Temple's bound with a proved gap for a 16-site piece of the square lattice in the Hubbard model

The sites, with one orbital each, lie on a square grid:

     1   2
     3   4   5   6
 7   8       9  10
11  12  13  14
        15  16

The 20 nearest-neighbour bonds are 1–2, 3–4–5–6, 7–8, 9–10, 11–12–13–14, 15–16, 1–3, 2–4, 3–8, 5–9, 6–10, 7–11, 8–12, 9–14, 13–15 and 14–16. The Hamiltonian is H = −t Σ hᵢⱼ + U Σ nᵢ↑nᵢ↓, where hᵢⱼ = Σσ (c†ᵢσ cⱼσ + h.c.) hops along a bond. Here t = 1 and U = 8, so energies are in units of t.

With four electrons and total spin 0, this finite lattice model has 5,440 multiplets, with energies E₀ ≤ E₁ ≤ …. We bound E₀ from both sides, using only products of the Hamiltonian with vectors.

Bounds are rounded outwards: lower ones (including Temple's ρ) down, and upper ones (the mean energies) up. Differences and percentages come from the printed numbers.

Temple's inequality says that a state with mean energy m and variance σ² gives E₀ ≥ m − σ²/(ρ − m), provided that m < ρ ≤ E₁. It follows from ⟨(H − E₀)(H − ρ)⟩ ≥ 0. A Ritz value for E₁ is an upper bound, so it can't serve as ρ. But the repulsion is positive, so no level Eⱼ falls as U grows, and at U = 0 all are known. The one-electron levels are ±2.618, ±2.189 (twice), ±1.618, ±0.618, ±0.457 (twice) and ±0.382. Listing their occupations from the lowest up, the free singlets begin:

level | occupations | energy
E₀–E₂ | 211, 22, 202 | −9.614
E₃–E₄ | 112, 121 | −9.185
E₅–E₆ | 2101, 2011 | −9.043
E₇ | 022 | −8.756

The free E₁ gives ρ = −9.614, but at U = 8 the best trial state has m = −8.948604, which is above it. So start from E₇ ≥ −8.756 and raise U in steps, with the start and the steps planned from the numerical low spectrum up to the final U. Eⱼ ≥ x means that at most j levels lie below x, so finding i of them in a window under x leaves at most j − i below the window, there and at all larger U. Residuals verify each value to 10⁻⁴ (0.07 s in all, without the planning).

U | known | eigenvalues found below that | conclusion
1.05 | E₇ ≥ −8.756 | −8.7652, −8.7652 | E₅ ≥ −8.766
1.65 | E₅ ≥ −8.766 | −8.7771, −8.7771 | E₃ ≥ −8.778
5.7 | E₃ ≥ −8.778 | −8.7868 | E₂ ≥ −8.787
8 | E₂ ≥ −8.787 | −8.8359 | E₁ ≥ −8.836

So ρ = −8.836 is valid at U = 8, whereas such a chain from E₃ or E₅ is estimated to end near −9.20 or −9.07. The trial states are Lanczos vectors grown from the best combination of the three lowest free singlets, which has Σ⟨nᵢ↑nᵢ↓⟩ = 0.2504, and so m ≈ −9.614 + 8×0.2504. The tridiagonal matrix begins with −7.61, 3.67, 8.64, 4.38, 2.38 on its diagonal and 3.69, 4.32, 10.11, 4.57 beside it. Lehmann's bound is Temple's for the vector of the same Krylov space that makes it highest. Widths are shares of the 1.34 that m gains in all.

Lanczos steps | m ≥ E₀ | σ² | ρ − m | Temple | width | Lehmann | width
0 | −7.610 | 13.6 | −1.226 | no bound | – | no bound | –
1 | −8.708 | 1.52 | −0.128 | no bound | – | no bound | –
2 | −8.802 | 0.589 | −0.034 | no bound | – | no bound | –
3 | −8.8854 | 0.242 | 0.0494 | −13.8 | 367% | −12.7 | 285%
4 | −8.914 | 0.167 | 0.078 | −11.06 | 160% | −10.09 | 88%
6 | −8.9440 | 0.0277 | 0.1080 | −9.21 | 20% | −9.10 | 12%
8 | −8.948 | 0.00315 | 0.112 | −8.977 | 2.2% | −8.968 | 1.5%
10 | −8.9485 | 0.000488 | 0.1125 | −8.9529 | 0.33% | −8.9512 | 0.20%
12 | −8.948595 | 0.000064 | 0.112595 | −8.94917 | 0.043% | −8.94897 | 0.028%
15 | −8.948604 | 0.0000034 | 0.112604 | −8.948635 | 0.0023% | −8.948625 | 0.0016%

Taking E₀ ≈ −8.948604, after six steps the upper bound is off by 0.0046 and Temple's by 0.26. The inequality allows the admixed states to sit at ρ, 0.113 above E₀, while their typical excitation energy σ²/(m − E₀) is 0.0277/0.0046 ≈ 6.0. Temple's last bound is −8.948635, and Lehmann's best gives −8.948625 ≤ E₀ ≤ −8.948604. This singlet is nondegenerate, with the next at least 0.112604 higher.